Bounds on He₃H₂⁶⁺ (line, R = 1.5 bohr) carried over from other molecules

Two electrons move in the continuum around fixed nuclei: He(1), H(1), He(2), He(3) and H(2) lie on a line in that order, with spacing R, where R = 1.5. In atomic units Ĥ = h₁ + h₂ + 1/r₁₂, with h = −∇²/2 − 2/r_He(1) − 1/r_H(1) − 2/r_He(2) − 2/r_He(3) − 1/r_H(2). Energies omit the nuclear repulsion, 3·2/1.5 + 4/1.5 + 2·2/3 + 4/3 + 1/4.5 + 4/4.5 + 2/6 ≈ 10.778. The point group is C∞v, of whose rotations about the z axis only multiples of 45° are used to sort the states. How well do certified results for other charges and sizes bound the energy E of its lowest singlet and triplet, with no new integral?

Bounds are rounded outwards (lower ones down, upper ones up), with L/κ and its weighted sum rounded down and the cost of missing charge up. Percentages come from the printed numbers.

Let another molecule have the certified lower bound L, and fit on some of these centres when enlarged κ times. Scaling gives κT − ΣZ/r + 1/r₁₂ ≥ L/κ with its charges Z, where T is the kinetic energy. From a library of solved molecules of comparable charge and size, a linear program picks some, with weights w that use no more repulsion than Ĥ has (Σw ≤ 1), and leave a share t = 1 − Σwκ ≥ 0 of T. If charges totalling z are missing once w is rounded down, they and tT are bounded like a hydrogenic atom, which costs z²/t for singlets and 5z²/(8t) for triplets. Then E is at least Σ wL/κ less that cost. Each row names a molecule, its charges and the centres that it is put on, and κ is the first two centres' distance here over that in the molecule (rounded up if irrational).

singlets of diatomics | L | κ | Z at He(1) | Z at H(1) | Z at He(2) | Z at He(3) | Z at H(2) | L/κ | w
Be₂⁶⁺ (4, 4) on He(1), He(2) | −18.805 | 3/2.5 = 1.2 | 4 | 0 | 4 | 0 | 0 | −15.671 | 0.375
Be₂⁶⁺ (4, 4) on H(1), He(3) | −18.805 | 3/2.5 = 1.2 | 0 | 4 | 0 | 4 | 0 | −15.671 | 0.125
C₂¹⁰⁺ (6, 6) on He(1), H(1) | −44.857 | 1.5/1.25 = 1.2 | 6 | 6 | 0 | 0 | 0 | −37.381 | 1/12
C₂¹⁰⁺ (6, 6) on He(2), He(3) | −44.857 | 1.5/1.25 = 1.2 | 0 | 0 | 6 | 6 | 0 | −37.381 | 1/12
C₂¹⁰⁺ (6, 6) on He(3), H(2) | −44.857 | 1.5/1.25 = 1.2 | 0 | 0 | 0 | 6 | 6 | −37.381 | 1/6
weighted sum |  | 1 | 2 | 1 | 2 | 2 | 1 | −20.2959 | 5/6

No charge is missing, so E ≥ −20.2959.

singlets of up to four centres | L | κ | Z at He(1) | Z at H(1) | Z at He(2) | Z at He(3) | Z at H(2) | L/κ | w
Li₂He⁶⁺ (3, 2, 3) on He(3), He(2), He(1) | −13.951 | 1.5/1 = 1.5 | 3 | 0 | 2 | 3 | 0 | −9.301 | 0.152
Be₃¹⁰⁺ (4, 4, 4) on He(1), He(2), H(2) | −27.140 | 3/1.25 = 2.4 | 4 | 0 | 4 | 0 | 4 | −11.309 | 0.096
Li₃He⁹⁺ (3, 3, 2, 3) on H(2), He(3), H(1), He(1) | −18.365 | 1.5/1 = 1.5 | 3 | 2 | 0 | 3 | 3 | −12.244 | 0.077
He₃H⁵⁺ (2, 2, 1, 2) on He(3), He(2), H(1), He(1) | −6.536 | 1.5/2.5 = 0.6 | 2 | 1 | 2 | 2 | 0 | −10.894 | 0.456
He₄⁶⁺ (2, 2, 2, 2) on H(1), He(2), He(3), H(2) | −8.660 | 1.5/2 = 0.75 | 0 | 2 | 2 | 2 | 2 | −11.547 | 0.192
Li₃H⁸⁺ (3, 3, 1, 3) on He(3), He(2), H(1), He(1) | −19.034 | 1.5/1 = 1.5 | 3 | 1 | 3 | 3 | 0 | −12.690 | 0.005
weighted sum |  | 0.999 | 1.998 | 0.999 | 1.999 | 1.998 | 0.999 | −10.6904 | 0.978

With z = 0.002 + 0.001 + 0.001 + 0.002 + 0.001 and t = 0.001, E ≥ −10.6904 − 0.0490 = −10.7394.

singlets of up to five centres | L | κ | Z at He(1) | Z at H(1) | Z at He(2) | Z at He(3) | Z at H(2) | L/κ | w
He₃H⁵⁺ (2, 2, 1, 2) on He(3), He(2), H(1), He(1) | −6.536 | 1.5/2.5 = 0.6 | 2 | 1 | 2 | 2 | 0 | −10.894 | 0.2
Li₃H⁸⁺ (3, 3, 1, 3) on He(3), He(2), H(1), He(1) | −19.034 | 1.5/1 = 1.5 | 3 | 1 | 3 | 3 | 0 | −12.690 | 0.2
H₅³⁺ (1, 1, 1, 1, 1) on He(1), H(1), He(2), He(3), H(2) | −2.800 | 1.5/3 = 0.5 | 1 | 1 | 1 | 1 | 1 | −5.600 | 0.2
He₄H⁷⁺ (2, 2, 2, 1, 2) on H(2), He(3), He(2), H(1), He(1) | −11.787 | 1.5/1.25 = 1.2 | 2 | 1 | 2 | 2 | 2 | −9.823 | 0.4
weighted sum |  | 1 | 2 | 1 | 2 | 2 | 1 | −9.7660 | 1

No charge is missing, so E ≥ −9.7660. From above, the library's best singlet trial function for this shape, that of He₂H₃⁵⁺ (1, 2, 2, 1, 1) on H(2), He(3), He(2), H(1), He(1), with κ = 1, has T ≤ 3.612, 1/r₁₂ ≤ 0.810 and Σ1/r ≥ 0.955 at H(2), 2.586 at He(3), 2.765 at He(2), 1.032 at H(1) and 0.566 at He(1), so E ≤ 3.612 + (0.810 − 0.955 − 2·2.586 − 2·2.765 − 1.032 − 2·0.566) ≤ −9.399.

triplets of diatomics | L | κ | Z at He(1) | Z at H(1) | Z at He(2) | Z at He(3) | Z at H(2) | L/κ | w
Be₂⁶⁺ (4, 4) on He(1), He(2) | −18.805 | 3/2.5 = 1.2 | 4 | 0 | 4 | 0 | 0 | −15.671 | 0.375
Be₂⁶⁺ (4, 4) on H(1), He(3) | −18.805 | 3/2.5 = 1.2 | 0 | 4 | 0 | 4 | 0 | −15.671 | 0.125
C₂¹⁰⁺ (6, 6) on He(1), H(1) | −44.837 | 1.5/1.25 = 1.2 | 6 | 6 | 0 | 0 | 0 | −37.365 | 1/12
C₂¹⁰⁺ (6, 6) on He(2), He(3) | −44.837 | 1.5/1.25 = 1.2 | 0 | 0 | 6 | 6 | 0 | −37.365 | 1/12
C₂¹⁰⁺ (6, 6) on He(3), H(2) | −44.837 | 1.5/1.25 = 1.2 | 0 | 0 | 0 | 6 | 6 | −37.365 | 1/6
weighted sum |  | 1 | 2 | 1 | 2 | 2 | 1 | −20.2905 | 5/6

No charge is missing, so E ≥ −20.2905.

triplets of up to four centres | L | κ | Z at He(1) | Z at H(1) | Z at He(2) | Z at He(3) | Z at H(2) | L/κ | w
He₃⁴⁺ (2, 2, 2) on He(2), He(3), H(2) | −7.153 | 1.5/2 = 0.75 | 0 | 0 | 2 | 2 | 2 | −9.538 | 0.01
Be₃¹⁰⁺ (4, 4, 4) on He(1), He(2), H(2) | −26.610 | 3/1.25 = 2.4 | 4 | 0 | 4 | 0 | 4 | −11.088 | 1/12
Li₃H⁸⁺ (3, 3, 1, 3) on H(2), He(3), H(1), He(1) | −16.507 | 1.5/1 = 1.5 | 3 | 1 | 0 | 3 | 3 | −11.005 | 1/9
He₃H⁵⁺ (2, 2, 1, 2) on He(3), He(2), H(1), He(1) | −6.503 | 1.5/2.5 = 0.6 | 2 | 1 | 2 | 2 | 0 | −10.839 | 19/48
He₄⁶⁺ (2, 2, 2, 2) on H(1), He(2), He(3), H(2) | −8.578 | 1.5/2 = 0.75 | 0 | 2 | 2 | 2 | 2 | −11.438 | 0.15625
Li₃H⁸⁺ (3, 3, 1, 3) on He(3), He(2), H(1), He(1) | −17.992 | 1.5/1 = 1.5 | 3 | 1 | 3 | 3 | 0 | −11.995 | 0.18
weighted sum |  | 9589/9600 | 1199/600 | 1799/1800 | 1.9975 | 1.9975 | 1199/1200 | −10.4789 | 6743/7200

With z = 1/600 + 1/1800 + 0.0025 + 0.0025 + 1/1200 and t = 11/9600, E ≥ −10.4789 − 0.0354 = −10.5143.

triplets of up to five centres | L | κ | Z at He(1) | Z at H(1) | Z at He(2) | Z at He(3) | Z at H(2) | L/κ | w
He₃H⁵⁺ (2, 2, 1, 2) on He(3), He(2), H(1), He(1) | −6.503 | 1.5/2.5 = 0.6 | 2 | 1 | 2 | 2 | 0 | −10.839 | 0.2
Li₃H⁸⁺ (3, 3, 1, 3) on He(3), He(2), H(1), He(1) | −17.992 | 1.5/1 = 1.5 | 3 | 1 | 3 | 3 | 0 | −11.995 | 0.2
H₅³⁺ (1, 1, 1, 1, 1) on He(1), H(1), He(2), He(3), H(2) | −2.789 | 1.5/3 = 0.5 | 1 | 1 | 1 | 1 | 1 | −5.578 | 0.2
He₄H⁷⁺ (2, 2, 2, 1, 2) on H(2), He(3), He(2), H(1), He(1) | −11.339 | 1.5/1.25 = 1.2 | 2 | 1 | 2 | 2 | 2 | −9.450 | 0.4
weighted sum |  | 1 | 2 | 1 | 2 | 2 | 1 | −9.4624 | 1

No charge is missing, so E ≥ −9.4624. From above, the library's best triplet trial function for this shape, that of He₂H₃⁵⁺ (1, 2, 2, 1, 1) on H(2), He(3), He(2), H(1), He(1), with κ = 1, has T ≤ 4.380, 1/r₁₂ ≤ 0.578 and Σ1/r ≥ 1.026 at H(2), 2.680 at He(3), 2.666 at He(2), 1.089 at H(1) and 0.578 at He(1), so E ≤ 4.380 + (0.578 − 1.026 − 2·2.680 − 2·2.666 − 1.089 − 2·0.578) ≤ −9.005.

Solving this system directly shows the losses. In brackets is each bound's distance from the direct upper bound, relative to the ionization energy (the ion's ground energy, from a separate trial function, less this level's upper bound: −5.171 + 9.418 = 4.247 for ¹Σ⁺, −5.171 + 9.055 = 3.884 for ³Σ⁺):

spin | direct enclosure | direct, without electron repulsion | carried lower bounds | carried upper bound
singlet | [−9.418900, −9.418090] | −10.354 (22%) | −20.2959 (256%), −10.7394 (31%), −9.7660 (8.2%) | −9.399 (0.45%)
triplet | [−9.05863, −9.05512] | −9.623 (15%) | −20.2905 (289%), −10.5143 (38%), −9.4624 (10%) | −9.005 (1.3%)